Closed-walk bounds for the Kitaev model on a modulated square-octagon lattice, K = (2, 1, 3)

Spins 1/2, with their three Pauli matrices Γ, sit on an infinite square-octagon lattice with a periodic pattern of couplings. Its 2D cell has eight sites (A1 to A8), and A6(0,−1) is A6 shifted by (0,−1) cells. Each cell's twelve bonds form three symmetry classes:
class 1, K₁ = 2: A1–A8, A2–A3, A4–A5, A6–A7 (making dimers)
class 2, K₂ = 1: A1–A6, A2–A4, A3–A5, A7–A8 (making dimers)
class 3, K₃ = 3: A1–A2, A3–A6(0,−1), A4–A8(−1,0), A5–A7(−1,−1) (making dimers)
A site uses a different Γ for each of its bonds in H = Σ K ΓᵢΓⱼ. Bound the ground-state energy per site, e, without assuming a flux sector.

Bounds are rounded outwards (lower ones down, upper ones up), and any percentage after “over” down. Gaps come from the printed bounds.

Kitaev's mapping turns H into free Majorana fermions with conserved bond signs uᵢⱼ = −uⱼᵢ = ±1. For the best signs, e = −⟨|ε|⟩/2, averaged over the eigenvalues ε of Mᵢⱼ = iKuᵢⱼ. Row sums show |ε| ≤ 6. The moments μₙ = ⟨εⁿ⟩ count closed walks, and odd loops cancel against their reverses. Let w₁, w₂, w₃ be the mean product of iu around these loops, from −1 (π flux) to 1:
w₁: A1–A6–A7–A8, two squares a cell
w₂: A1–A2–A3–A6(0,−1)–A7(0,−1)–A5(1,0)–A4(1,0)–A8, one octagon a cell
w₃: A1–A2–A4–A8(−1,0)–A7(−1,0)–A5(0,1)–A3(0,1)–A6, one octagon a cell
With ΣK² = 14 at A1,
  μ₂ = 14
  μ₄ = 294 + 8w₁
  μ₆ = 7076 + 552w₁
  μ₈ = 182214 + 25808w₁ + 2592w₂ + 162w₃

Cauchy–Schwarz gives e ≥ −√μ₂/2 ≥ −1.8709. An even polynomial that touches t = |ε| from above at 2 and 5 uses more:
  5900 + 2211t² − 68t⁴ + t⁶ − 6860t = (t − 2)²(t − 5)²(59 + 14t + t²) ≥ 0.
Averaging gives 6860⟨|ε|⟩ ≤ 23938 + 8w₁, which is at most 23946, at w₁ = 1. So e ≥ −11973/6860 > −1.7454.

For a trial sector, take u = 1 along each bond as listed, but −1 on A3–A5, repeated in every cell. Then w₁ = −1, w₂ = −1 and w₃ = −1, and this sector has μ₄ = 286 and μ₆ = 6524. Hölder's inequality gives e ≤ −√(μ₂³/μ₄)/2 ≤ −1.5487, and polynomials under |ε| of degree 8, 12, 16, 20 and 60 give −1.7027, −1.7246, −1.7320, −1.7341 and −1.7355. An uncertified band sum is −1.7356.

Any even polynomial above |ε| on [0, 6] bounds e from below once every loop is given its worst flux. A linear program picks one of each degree, and Sturm's theorem checks it. The last two columns describe the uncertified optimum, and like the gap they use the loop relations.
degree | loop types | e ≥ | with loop relations | relative gap to −1.7355 | touches at t | w₁, w₂, w₃
2 | 0 | −1.8709 | −1.8709 | 7.8% | 3.7 | –
4 | 1 | −1.7976 | −1.7976 | 3.6% | 3.1, 6.0 | −1
6 | 1 | −1.7431 | −1.7431 | 0.44% | 2.2, 4.9 | −0.54
8 | 3 | −1.7405 | −1.7405 | 0.29% | 2.1, 4.8, 6.0 | −1, −1, −1
10 | 6 | −1.7379 | −1.7378 | 0.13% | 1.9, 3.7, 4.9 | −1, −1, −1
12 | 10 | −1.7372 | −1.7371 | 0.092% | 1.9, 3.3, 4.9, 6.0 | −1, −1, −1
14 | 17 | −1.7368 | −1.7360 | 0.029% | 1.7, 2.6, 4.6, 5.0 | −1.00, −1, −1.00
16 | 37 | −1.7367 | −1.7359 | 0.023% | 1.6, 2.5, 4.6, 5.0, 6.0 | −1, −1, −1
18 | 76 | −1.7366 | −1.7358 | 0.017% | 1.6, 2.4, 3.9, 4.8, 5.1 | −1.00, −1.00, −1.00
20 | 169 | −1.7366 | −1.7357 | 0.012% | 1.5, 2.3, 3.4, 4.7, 5.0, 6.0 | −1, −1, −1
The 11370 loop relations at degree 20 are among the linear inequalities that follow when two loops' signs fix that of a third.

The best lower bound is the table's entry for degree 20 with loop relations, from a separate polynomial that isn't printed. So −1.7357 ≤ e ≤ −1.7355. At degree 20 with the loop relations, w₁ ≥ −0.92 would force e ≥ −1.7354, so over 96% of those squares have π flux; and w₂ ≥ −0.97 would force e ≥ −1.7353, so over 98% of those octagons have π flux; and w₃ ≥ −0.58 would force e ≥ −1.7354, so over 79% of those octagons have π flux.